Eleven strictly correlated electrons in a three-dimensional harmonic dot

In continuous three-dimensional space, eleven electrons have the angle-averaged density ρ of oscillator orbitals of unit length. By radial nodes and angular momentum, the occupations are 2 in (0, 0), 6 in (0, 1) and 3 in (0, 2). Pairs at distance d repel with w = exp(−d/2)/d. V is the least mean repulsion of any plan, a joint distribution of the 11 positions with density ρ.

Bounds on V are rounded outwards (lower ones down, upper ones up), and percentages come from the printed numbers unless stated otherwise.

A first bound uses only ∫r²ρ = 2·1.5 + 6·2.5 + 3·3.5 = 28.5. As Σ_{i<j} d² = 11Σ|r_i|² − |Σr_i|², the mean d² of the 55 pairs is at most (1/5)·28.5 = 5.7, and since w is falling and convex in d², V is at least 55 times w at that d²: V ≥ 6.98.

Upper bounds. The mean number N(r) within r is 1, 2, … at r = 0.815, 1.02, 1.17, 1.31, 1.43, 1.56, 1.69, 1.83, 2.01, 2.25. Cut ρ into 2200 thin shells of equal weight, deal them into 200 equally likely configurations, optimize each one's angles and rotate it at random. Placing electrons at N(r) = t, 1 + t, 2 + t, … for 0 < t < 1 gives V ≤ 9.8856, the zigzag t, 2 − t, 2 + t, 4 − t, 4 + t, … gives 9.8515, and annealing the deal gives 9.8423 (23 s).

Lower bounds. Suppose w ≥ g = u(r) + u(r′) + Σ_{l≤L} K_l(r, r′) P_l(cos θ) at all radii and mutual angles θ, where each kernel K_l is positive semidefinite. Summed over all pairs and self-pairs, its term is a sum of squared multipole moments, which average at least those of ρ (zero for l > 0). So V ≥ 10∫ρu + ½∬ρρK₀ − ½Σ∫ρK_l(r, r). A semidefinite program finds g in 20 radial splines, and interval arithmetic checks it everywhere, lowering it slightly where needed. Gaps to the best plan are relative to its repulsion:
L | unknowns | V ≥ | gap | time | g at r = r′ = 1.5
0 | 210 | 4.9065 | 50% | 4 s | 0.074
1 | 420 | 8.6484 | 12% | 7 s | 0.162 + 0.142 cos θ
2 | 630 | 9.5258 | 3.2% | 6 s | 0.196 + 0.193 cos θ + 0.071 P₂
3 | 840 | 9.8133 | 0.29% | 9 s | 0.220 + 0.237 cos θ + 0.122 P₂ + 0.039 P₃
4 | 1050 | 9.8204 | 0.22% | 13 s | 0.226 + 0.247 cos θ + 0.136 P₂ + 0.049 P₃ + 0.008 P₄
6 | 1470 | 9.8206 | 0.22% | 26 s | 0.226 + 0.247 cos θ + 0.135 P₂ + 0.049 P₃ + 0.008 P₄
Terms of g under 0.0005 in size are left out.

So 9.8206 ≤ V ≤ 9.8423. What follows is uncertified. In the best plan, multipole fluctuations account for 2% of the unrounded gap (l = 0), 4% (l = 1), 7% (l = 2), 7% (l = 3) and 8% (l = 4). The rest is any other l, w − g on the plan's pairs, and discretization.

The bound's derivative approximates the Kantorovich potential v = δV/δρ; a trap −v would balance the repulsion. The last three columns are averages over the best plan, for an electron at r and for the count within r:
r | N(r) | ρ | v − v(2.7) | outward force | distance to nearest neighbour | count's variance
0.49 | 0.20 | 0.42 | 2.41 | 0.75 | 1.4 | 0.16
0.69 | 0.59 | 0.46 | 2.24 | 1.0 | 1.4 | 0.24
0.96 | 1.66 | 0.45 | 1.94 | 1.3 | 1.4 | 0.24
1.1 | 2.49 | 0.43 | 1.76 | 1.3 | 1.4 | 0.49
1.3 | 3.93 | 0.37 | 1.48 | 1.4 | 1.4 | 0.63
1.4 | 4.73 | 0.33 | 1.34 | 1.4 | 1.4 | 0.32
1.6 | 6.33 | 0.24 | 1.07 | 1.3 | 1.6 | 0.65
1.7 | 7.09 | 0.20 | 0.946 | 1.2 | 1.6 | 1.02
1.9 | 8.42 | 0.13 | 0.708 | 1.1 | 1.7 | 0.81
2.1 | 9.44 | 0.077 | 0.494 | 1.0 | 1.6 | 0.25
2.4 | 10.38 | 0.029 | 0.221 | 0.83 | 1.9 | 0.23
2.7 | 10.80 | 0.0090 | 0 | 0.66 | 2.1 | 0.16

How closely the rounded series for g follow w at r = r′ = 1.5:
θ | w | L = 1 | L = 2 | L = 4 | L = 6
15° | 2.100 | 0.299 | 0.446 | 0.632 | 0.631
30° | 0.874 | 0.285 | 0.408 | 0.541 | 0.540
45° | 0.491 | 0.262 | 0.350 | 0.423 | 0.422
60° | 0.315 | 0.233 | 0.284 | 0.309 | 0.309
75° | 0.220 | 0.199 | 0.218 | 0.220 | 0.220
90° | 0.163 | 0.162 | 0.161 | 0.161 | 0.162
105° | 0.128 | 0.125 | 0.118 | 0.126 | 0.126
120° | 0.105 | 0.091 | 0.091 | 0.105 | 0.105
150° | 0.081 | 0.039 | 0.073 | 0.081 | 0.081
180° | 0.074 | 0.020 | 0.074 | 0.074 | 0.073

Each program's dual is a relaxed pair distribution. In any plan 11 + 2⟨Σ_{i<j} P_l(cos θ)⟩ is a mean square, but these distributions need to keep it nonnegative only for l ≤ L:
l | L = 1 | L = 2 | L = 4 | L = 6 | plan
1 | 0.2 | 0.3 | 0.03 | 0.03 | 0.1
2 | −40 | 1.0 | 1.4 | 1.4 | 1.4
3 | 26 | −31 | 0.6 | 0.6 | 0.6
4 | 44 | 56 | 1.1 | 1.1 | 1.4
5 | −5 | 4 | 31 | 31 | 31
6 | −11 | 28 | 17 | 17 | 15

Some of the plan's configurations, as radii and angles from the outermost, with their repulsion before rounding:
2.9 at 0°, 2.0 at 152°, 1.6 at 98°, 1.6 at 98°, 1.5 at 77°, 1.5 at 125°, 1.5 at 125°, 1.3 at 59°, 1.1 at 48°, 1.1 at 47°, 0.40 at 157°: repulsion 9.85
2.1 at 0°, 2.1 at 138°, 2.0 at 139°, 1.9 at 73°, 1.6 at 70°, 1.5 at 73°, 1.4 at 84°, 1.3 at 82°, 1.1 at 136°, 0.88 at 132°, 0.56 at 14°: repulsion 9.92
2.5 at 0°, 2.2 at 168°, 1.9 at 99°, 1.9 at 101°, 1.7 at 71°, 1.4 at 64°, 1.3 at 121°, 1.3 at 122°, 0.99 at 50°, 0.98 at 48°, 0.66 at 137°: repulsion 9.83
2.5 at 0°, 2.2 at 169°, 1.9 at 108°, 1.8 at 93°, 1.7 at 70°, 1.5 at 65°, 1.3 at 114°, 1.2 at 126°, 1.1 at 56°, 0.90 at 40°, 0.73 at 135°: repulsion 9.79
2.4 at 0°, 2.3 at 176°, 1.9 at 100°, 1.9 at 102°, 1.6 at 69°, 1.5 at 66°, 1.2 at 119°, 1.2 at 121°, 0.96 at 50°, 0.95 at 49°, 0.79 at 137°: repulsion 9.80